Covering a molecule with small reduced density matrices: two Si–H σ bonds and one Si–O σ bond of silanol with its Si–O–H3 angle at 165°

Silanol (H₄OSi, SMILES O[SiH3]), with its Si–O–H3 angle set to 165°. Bond lengths in Å: O–Si 1.62; Si–H5 1.45; Si–H6 1.46. We keep 6 electrons in 6 localized RHF/6-31G* orbitals, and freeze the other 20. Filled in the mean field: 1 = σ(O–Si), 2 = σ(Si–H6), 3 = σ(Si–H5). Empty: 4 = σ*(O–Si), 5 = σ*(Si–H6), 6 = σ*(Si–H5).

H = Σ h_pq E_pq + ½ Σ (pq|rs)(E_pq E_rs − δ_qr E_ps), where E_pq = a_p†a_q + b_p†b_q, and a and b annihilate up and down electrons. Our bounds are for this finite model, defined by these rounded integrals, with h_pq = h_qp, (pq|rs) = (qp|rs) = (rs|pq) and all others zero. Repulsion integrals under 10 were replaced by their mean field. All energies are in millihartree.
h11 = −3015, h22 = −2216, h33 = −2233, h44 = −1718, h55 = −1601, h66 = −1603, h12 = −57, h13 = −71, h14 = −73, h15 = −2, h16 = −6, h23 = −65, h24 = 46, h25 = −88, h26 = −60, h34 = 44, h35 = −60, h36 = −85, h45 = 58, h46 = 31, h56 = −60
(11|11) = 840, (11|22) = 266, (11|33) = 273, (11|44) = 481, (11|55) = 314, (11|66) = 315, (22|22) = 597, (22|33) = 268, (22|44) = 313, (22|55) = 495, (22|66) = 295, (33|33) = 599, (33|44) = 313, (33|55) = 295, (33|66) = 499, (44|44) = 395, (44|55) = 329, (44|66) = 329, (55|55) = 461, (55|66) = 313, (66|66) = 466
(14|14) = 87, (15|15) = 10, (24|24) = 20, (25|25) = 113, (26|26) = 16, (34|34) = 19, (35|35) = 16, (36|36) = 113, (45|45) = 26, (46|46) = 26, (56|56) = 22
(11|14) = 156, (11|15) = −34, (11|16) = −30, (11|24) = −33, (11|25) = 42, (11|34) = −32, (11|36) = 40, (11|45) = −51, (11|46) = −54, (11|56) = −14, (22|14) = −22, (22|15) = 18, (22|25) = −80, (22|34) = 10, (22|35) = 35, (22|36) = 42, (22|45) = −10, (22|46) = 16, (22|56) = 25, (33|14) = −19, (33|16) = 18, (33|24) = 10, (33|25) = 42, (33|26) = 35, (33|36) = −80, (33|45) = 17, (33|46) = −12, (33|56) = 25, (44|14) = 37, (44|25) = 41, (44|36) = 40, (44|45) = −14, (44|46) = −15, (55|14) = −13, (55|15) = 11, (55|25) = −59, (55|35) = 22, (55|36) = 41, (55|56) = 14, (66|14) = −12, (66|16) = 12, (66|25) = 41, (66|26) = 23, (66|36) = −60, (66|46) = −10, (66|56) = 14
(14|15) = −18, (14|16) = −17, (14|45) = −10, (14|46) = −14, (23|25) = 10, (23|36) = 10, (24|45) = 18, (25|26) = 12, (26|56) = 13, (34|46) = 17, (35|36) = 12, (35|56) = 14

We want to raise a lower bound on the energy E of the lowest singlet by treating small clusters of orbitals exactly. Which clusters should they be, and how much does it matter that they agree where they overlap? The variational 2-RDM (two-electron reduced density matrix) lower bound, or bootstrap, is a semidefinite program. Its unknowns are the one- and two-body moments (expectation values), and it minimizes ⟨H⟩ under conditions that the true state meets. The moments that it finds, the minimizer, need not be those of any state. They can be taken real, and averaged over spin rotations. We start with the sum rules ⟨N⟩ = 6, ⟨E_pq N⟩ = 6⟨E_pq⟩ and ⟨S²⟩ = 0, and with ⟨O†O⟩ ≥ 0 for every O that removes two electrons (the P condition), adds two (Q) or moves one (G). At each step we try several further conditions, and keep the cheapest that gains at least three quarters as much as the best.

For orbital 1, say, α1 = a1†a1, β1 = b1†b1, α1′ = 1 − α1, n1 = E11, m1 = 2 − n1, and z1 and d1 project on zero and double occupation. A configuration lists the number of electrons in each orbital. The upper bound comes from a trial state, here the lowest singlet eigenvector, at −9687.878. Its main configurations, with their weights rounded down, are 222000 98.3%, 202020 0.70%, 220002 0.67%, 022200 0.13%, 220011 0.02%, 202011 0.02%. Numbers are computed in floating point unless they are called proved. Proved bounds are rounded outwards. Unproved energies and gains can be off by 1 in their last digit, as we round them so that they add up. Working uses the printed numbers, an expectation value given without working uses the unrounded moments, and a 0 may be a small number rounded.

Step 1. P, Q and G give −9688.970, which leaves a gap of 1.092. We show a few of the moments, rounded, in units of 10⁻⁴. We mostly pick ones that differ a lot from the trial state's, or that a test below depends on.
moment | meaning | trial state | minimizer
d4 | σ*(O–Si) doubly occupied | 16 | 24
m2m3 | holes in σ(Si–H6) times holes in σ(Si–H5) | 3 | 98
m2n6 | holes in σ(Si–H6) times electrons in σ*(Si–H5) | 10 | 89
m3n5 | holes in σ(Si–H5) times electrons in σ*(Si–H6) | 10 | 92
E41² | a pair from σ(O–Si) to σ*(O–Si) | −741 | −821
E52² | a pair from σ(Si–H6) to σ*(Si–H6) | −1678 | −1713
E43m2 | an electron from σ(Si–H5) to σ*(O–Si), times holes in σ(Si–H6) | 4 | 62
Against the trial state, the minimizer changes the terms of H that move no electrons by +1.79. Among the others, it saves most on moving a pair from σ(O–Si) to σ*(O–Si) (−0.70), then a pair from σ(Si–H6) to σ*(Si–H6) (−0.40), then a pair from σ(Si–H5) to σ*(Si–H5) (−0.36).
With K = n4 + n5 + n6 electrons excited, ⟨K(K − 1)⟩/⟨K⟩ would be 1 for double excitations alone. It is 1.02 in the trial state and 2.14 in the minimizer, whose excitations come in larger bunches.

Erdahl's T1 condition is ⟨O†O + OO†⟩ ≥ 0 for any sum O of products of three annihilators. The three-body terms cancel. T2 is like T1, but for products of a creator followed by two annihilators. The negative eigenvalues of the whole T1 matrix, over spin orbitals, add up to −497 in those units, with most weight on products of the orbitals 236 (7%), 235 (7%), 145 (6%) and 146 (6%). Those of T2 add up to −2315, led by 5†24 (4%), 6†34 (4%), 2†15 (3%) and 3†16 (3%).

To find the numbered tests, we scan thousands of simple inequalities at the minimizer, and pick a few that it breaks, favouring short ones with a large estimated gain.

(1) This tests the amplitude for moving an electron from σ(Si–H5) to σ*(O–Si) with the T2 operators u = b3†a2a3, v = b4†a2a4 and w = b3†a2a4, writing (u,v) for ⟨u†v + vu†⟩.
(u,u) = ⟨α2α3β3′ + α2′α3′β3⟩ = ⟨β3′ + α2′α3′ − α2′β3′ − α3′β3′⟩ = 78 + 24 − 25 − 77 = 0
(v,v) = ⟨α2α4β4′ + α2′α4′β4⟩ = ⟨α4 − α2′α4 + α2′β4 − α4β4⟩ = 25 − 19 + 19 − 24 = 1
(w,w) = ⟨α2β3′α4 + α2′β3α4′⟩ = ⟨α2′ − α2′β3′ − α2′α4 + β3′α4⟩ = 80 − 25 − 19 + 18 = 54
(u,v) = ⟨−a3†b4†b3a4⟩ = 0
(u,w) = ⟨−a4†a3α2′ + a4†a3β3′⟩ = −16 + 0 = −16
(v,w) = ⟨b4†b3α2′ − b4†b3α4⟩ = 15 − 0 = 15
For O = 3u − 3v + w, (O,O) = 9(0) + 9(1) + 54 − 18(0) + 6(−16) − 6(15) = −123, which is impossible. The trial state gives 77.

We can ask that a few orbitals have a positive reduced density matrix, with only the electron numbers and spins that the other orbitals can complete. Its higher moments are new unknowns, shared with any other condition on those orbitals.
A condition's cost is its number of Lagrange multipliers: one for an equation or inequality, and r(r + 1)/2 for each spin block with r rows, which makes 2034 for P, Q and G. Its least eigenvalue is that of its matrix at the current minimizer, in the moments' units, with a row for each distinct product of operators. Its gain is the rise in the bound when we add it and solve again. A density matrix has a row for each allowed state. Higher moments are chosen to make the least eigenvalue as large as possible, even where kept conditions share them.
We rank the small sets of orbitals by an estimate of their gain, and try the leading ones and a few others.
condition | cost | least eigenvalue | gain
density matrix of {1,2,5} | 105 | −1.2 | 0.074
density matrix of {1,4,6} | 105 | −0.86 | 0.148
density matrix of {2,3,4} | 105 | −1.2 | 0.089
density matrix of {2,5,6} | 105 | −1.4 | 0.160
density matrix of {3,5,6} | 105 | −1.3 | 0.168
We keep the density matrix of {3,5,6}, and the gap falls to 0.924.

T2′ extends T2 by letting each of its two squares add its own single annihilators, on any of the same orbitals, to O. Braces limit O to some orbitals. Doublet or quartet limits O to that spin. Occupation probabilities are only the diagonal of a density matrix: each pattern of up and down electrons on the orbitals gets a nonnegative probability. Three-positivity is ⟨O†O⟩ ≥ 0 for every O with terms of degree one and three, with the three-body moments as new unknowns.
How much of that density matrix was needed? Each of these follows from it, and is tried in its place.
condition | cost | least eigenvalue | gain | part of its gain
occupation probabilities of {3,5,6} | 36 | 0 | 0.000 | 0%
T1 on {3,5,6} | 37 | −2.3 | 0.013 | 8%
quartet T2 on {3,5,6} | 45 | −6.5 | 0.049 | 29%
density matrices of {3,5}, {3,6} and {5,6} | 45 | −0.24 | 0.003 | 2%
T2′ on {3,5,6} | 606 | −12 | 0.073 | 43%
T1 on {3,5,6} plus T2′ on {3,5,6} | 643 | – | 0.081 | 48%
three-positivity on {3,5,6} | 1094 | −13 | 0.167 | 99%

Step 2. The unit is now 10⁻⁵.
moment | meaning | trial state | minimizer
m1n4 | holes in σ(O–Si) times electrons in σ*(O–Si) | 598 | 763
m3n4 | holes in σ(Si–H5) times electrons in σ*(O–Si) | 58 | 776
n4n5 | electrons in σ*(O–Si) times electrons in σ*(Si–H6) | 18 | 630
n4n6 | electrons in σ*(O–Si) times electrons in σ*(Si–H5) | 16 | 665
E41² | a pair from σ(O–Si) to σ*(O–Si) | −7405 | −8108
⟨K(K − 1)⟩/⟨K⟩ is 1.79, against 1.02 in the trial state.

(2) X = α1′ + α3′ − α4 takes integer values, so X(X − 1) ≥ 0.
⟨½X(X − 1)⟩ = ⟨α4 + α1′α3′ − α1′α4 − α3′α4⟩ = 241 + 111 − 193 − 195 = −36, which is impossible. The trial state gives 12.9.

(3) This tests the amplitude for moving an electron from σ*(O–Si) to σ*(Si–H6) with the T2 operators u = b4†a5a6, v = b4†a4a6 and w = b6†a4a6.
(u,u) = ⟨β4′α5α6 + β4α5′α6′⟩ = ⟨β4 − β4α5 − β4α6 + α5α6⟩ = 241 − 158 − 168 + 31 = −54, which is already impossible
(v,v) = ⟨α4β4′α6 + α4′β4α6′⟩ = ⟨β4 − α4β4 + α4α6 − β4α6⟩ = 241 − 228 + 164 − 168 = 9
(w,w) = ⟨α4α6β6′ + α4′α6′β6⟩ = ⟨β6 + α4α6 − α4β6 − α6β6⟩ = 752 + 164 − 168 − 728 = 20
(u,v) = ⟨−a5†a4β4 + a5†a4α6⟩ = −(−11) + 32 = 43
(u,w) = ⟨−a5†b6†b4a4⟩ = −39
(v,w) = ⟨b6†b4 − b6†b4α4 − b6†b4α6⟩ = 28 − (−6) − 27 = 7
For O = 2u − v + w, (O,O) = 4(−54) + 9 + 20 − 4(43) + 4(−39) − 2(7) = −529, which is impossible. The trial state gives 504.

An independent density matrix keeps its higher moments to itself, which matters only if it has two or more orbitals in common with another.
condition | cost | least eigenvalue | gain if independent | gain
density matrix of {1,3,4} | 105 | −6.5 | – | 0.112
density matrix of {1,4,5} | 105 | −9.1 | – | 0.159
density matrix of {1,4,6} | 105 | −8.6 | – | 0.147
density matrix of {2,5,6} | 105 | −3.4 | 0.078 | 0.078
density matrix of {3,4,5} | 105 | −11 | 0.113 | 0.114
density matrix of {3,4,6} | 105 | −13 | 0.134 | 0.140
density matrix of {4,5,6} | 105 | −11 | 0.130 | 0.132
We keep the density matrix of {1,4,5}, and the gap falls to 0.765.

Step 3. The unit is now 10⁻⁴.
moment | meaning | trial state | minimizer
d4 | σ*(O–Si) doubly occupied | 16 | 21
m3n4 | holes in σ(Si–H5) times electrons in σ*(O–Si) | 6 | 71
n4n6 | electrons in σ*(O–Si) times electrons in σ*(Si–H5) | 2 | 69
E41² | a pair from σ(O–Si) to σ*(O–Si) | −741 | −789
E63² | a pair from σ(Si–H5) to σ*(Si–H5) | −1649 | −1673
⟨K(K − 1)⟩/⟨K⟩ is 1.56, against 1.02 in the trial state.

The negative eigenvalues of T1 add up to −335, led by 256 (8%), 334 (8%), 245 (8%) and 134 (8%). Those of T2 add up to −1347, led by 6†34 (8%), 3†16 (4%), 3†25 (3%) and 6†14 (3%).

(4) This tests the amplitude for moving an electron from σ*(O–Si) to σ*(Si–H6) with the T2 operators u = b4†a4a6, v = b4†a5a6 and w = b6†a4a6.
(u,u) = ⟨α4β4′α6 + α4′β4α6′⟩ = ⟨β4 − α4β4 + α4α6 − β4α6⟩ = 23 − 21 + 17 − 17 = 2
(v,v) = ⟨β4′α5α6 + β4α5′α6′⟩ = ⟨β4 − β4α5 − β4α6 + α5α6⟩ = 23 − 5 − 17 + 3 = 4
(w,w) = ⟨α4α6β6′ + α4′α6′β6⟩ = ⟨β6 + α4α6 − α4β6 − α6β6⟩ = 75 + 17 − 17 − 73 = 2
(u,v) = ⟨−a5†a4β4 + a5†a4α6⟩ = −(−3) + 3 = 6
(u,w) = ⟨b6†b4 − b6†b4α4 − b6†b4α6⟩ = 3 − 0 − 2 = 1
(v,w) = ⟨−a5†b6†b4a4⟩ = −3
For O = u − v − w, (O,O) = 2 + 4 + 2 − 2(6) − 2(1) + 2(−3) = −12, which is impossible. The trial state gives 9.8.

condition | cost | least eigenvalue | gain if independent | gain
density matrix of {1,2,3} | 105 | −0.24 | – | 0.011
density matrix of {1,4,6} | 105 | −1.0 | 0.209 | 0.209
density matrix of {3,4,5} | 105 | −0.77 | 0.071 | 0.076
density matrix of {3,4,6} | 105 | −1.3 | 0.161 | 0.170
density matrix of {4,5,6} | 105 | −0.70 | 0.074 | 0.088
The last addition has raised the gain of the density matrix of {1,4,6} from 0.147 to 0.209. We keep the density matrix of {1,4,6}, and the gap falls to 0.556.

Step 4. The unit is now 10⁻⁵.
moment | meaning | trial state | minimizer
m2m3 | holes in σ(Si–H6) times holes in σ(Si–H5) | 32 | 279
m2n5 | holes in σ(Si–H6) times electrons in σ*(Si–H6) | 2895 | 3006
m3n4 | holes in σ(Si–H5) times electrons in σ*(O–Si) | 58 | 268
E52² | a pair from σ(Si–H6) to σ*(Si–H6) | −16780 | −16961
E63² | a pair from σ(Si–H5) to σ*(Si–H5) | −16488 | −16713
Against the trial state, the minimizer changes the terms of H that move no electrons by +1.32. Among the others, it saves most on moving a pair from σ(Si–H5) to σ*(Si–H5) (−0.25), then a pair from σ(Si–H6) to σ*(Si–H6) (−0.20), then two electrons from σ(O–Si) to σ*(O–Si) and σ*(Si–H5) (−0.15).
⟨K(K − 1)⟩/⟨K⟩ is 1.27, against 1.02 in the trial state.

(5) This tests the amplitude for moving a pair from σ(Si–H6) to σ(Si–H5) with the T2 operators u = b3†a2a5, v = b3†a2a3 and w = b2†a3a5.
(u,u) = ⟨α2β3′α5 + α2′β3α5′⟩ = ⟨α2′ − α2′β3′ − α2′α5 + β3′α5⟩ = 790 − 73 − 751 + 61 = 27
(v,v) = ⟨α2α3β3′ + α2′α3′β3⟩ = ⟨β3′ + α2′α3′ − α2′β3′ − α3′β3′⟩ = 770 + 66 − 73 − 756 = 7
(w,w) = ⟨β2′α3α5 + β2α3′α5′⟩ = ⟨α3′ − β2′α3′ + β2′α5 − α3′α5⟩ = 770 − 73 + 752 − 62 = 1387
(u,v) = ⟨−a5†a3α2′ + a5†a3β3′⟩ = −12 + (−2) = −14
(u,w) = ⟨−a3†b3†b2a2⟩ = −202
(v,w) = ⟨a5†b3†b2a2⟩ = −1
For O = 8u + 6v + w, (O,O) = 64(27) + 36(7) + 1387 + 96(−14) + 16(−202) + 12(−1) = −1221, which is impossible. The trial state gives 1593.

condition | cost | least eigenvalue | gain if independent | gain
density matrix of {2,3,4} | 105 | −4.0 | – | 0.037
density matrix of {2,3,5} | 105 | −2.3 | 0.054 | 0.062
density matrix of {2,4,5} | 105 | −1.9 | 0.025 | 0.038
density matrix of {3,4,6} | 105 | −1.8 | 0.018 | 0.035
density matrix of {4,5,6} | 105 | −3.1 | 0.030 | 0.056
We keep the density matrix of {2,3,5}, and the gap falls to 0.494.

Step 5.
moment | meaning | trial state | minimizer
z2 | σ(Si–H6) empty | 749 | 773
m2m3 | holes in σ(Si–H6) times holes in σ(Si–H5) | 32 | 197
m2n4 | holes in σ(Si–H6) times electrons in σ*(O–Si) | 58 | 243
n4n6 | electrons in σ*(O–Si) times electrons in σ*(Si–H5) | 16 | 175
E63² | a pair from σ(Si–H5) to σ*(Si–H5) | −16488 | −16678
⟨K(K − 1)⟩/⟨K⟩ is 1.24, against 1.02 in the trial state.

The negative eigenvalues of T1 add up to −1442, led by 136 (12%), 245 (11%), 235 (9%) and 146 (8%). Those of T2 add up to −5289, led by 1†25 (4%), 6†25 (4%), 3†25 (3%) and 1†36 (3%).

(6) This tests the amplitude for moving a pair from σ(Si–H6) to σ(Si–H5) with the T2 operators u = b2†a2a3, v = b2†a3a6 and w = b3†a2a6.
(u,u) = ⟨α2β2′α3 + α2′β2α3′⟩ = ⟨β2′ − α2′β2′ + α2′α3′ − β2′α3′⟩ = 4
(v,v) = ⟨β2′α3α6 + β2α3′α6′⟩ = ⟨α3′ − β2′α3′ + β2′α6 − α3′α6⟩ = 35
(w,w) = ⟨α2β3′α6 + α2′β3α6′⟩ = ⟨α2′ − α2′β3′ − α2′α6 + β3′α6⟩ = 1407
(u,v) = ⟨−a6†a2β2′ + a6†a2α3′⟩ = 13
(u,w) = ⟨−a6†b2†b3a3⟩ = 1
(v,w) = ⟨−a3†b3†b2a2⟩ = −186
For O = 10u − 7v − w, (O,O) = 100(4) + 49(35) + 1407 − 140(13) − 20(1) + 14(−186) = −922, which is impossible. The trial state gives 1376.

condition | cost | least eigenvalue | gain if independent | gain
density matrix of {1,2,3} | 105 | −1.5 | 0.007 | 0.007
density matrix of {1,5,6} | 105 | −2.1 | 0.033 | 0.041
density matrix of {2,3,6} | 105 | −1.4 | 0.029 | 0.034
density matrix of {2,4,5} | 105 | −1.2 | 0.007 | 0.024
density matrix of {3,4,6} | 105 | −2.2 | 0.024 | 0.042
density matrix of {4,5,6} | 105 | −1.8 | 0.019 | 0.046
We keep the density matrix of {4,5,6}, and the gap falls to 0.448.

These five additions cost 525. Leaving out each addition in turn would lose 0.058, 0.163, 0.155, 0.052 and 0.046. For comparison, P, Q and G would leave 0.258 with the density matrices of all triples at a cost of 2100, or 0.154 with all of T1 at a cost of 2695, or 0.002 with all of T2′ at a cost of 30201.

For the conditions that we kept, the Lagrange multipliers write H as a constant plus terms with nonnegative expectation values (a sum-of-squares certificate, too long to print). Rounding them and the trial state, checking in exact arithmetic and rounding the result outwards proves −9688.326 ≤ E ≤ −9687.877.
Evaluating the certificate in the trial state shows where the remaining gap is, rounded so as to add up: 0.037 in P, 0.065 in Q, 0.155 in G, 0.035 in the density matrix of {3,5,6}, 0.046 in the density matrix of {1,4,5}, 0.048 in the density matrix of {1,4,6}, 0.042 in the density matrix of {2,3,5} and 0.020 in the density matrix of {4,5,6}.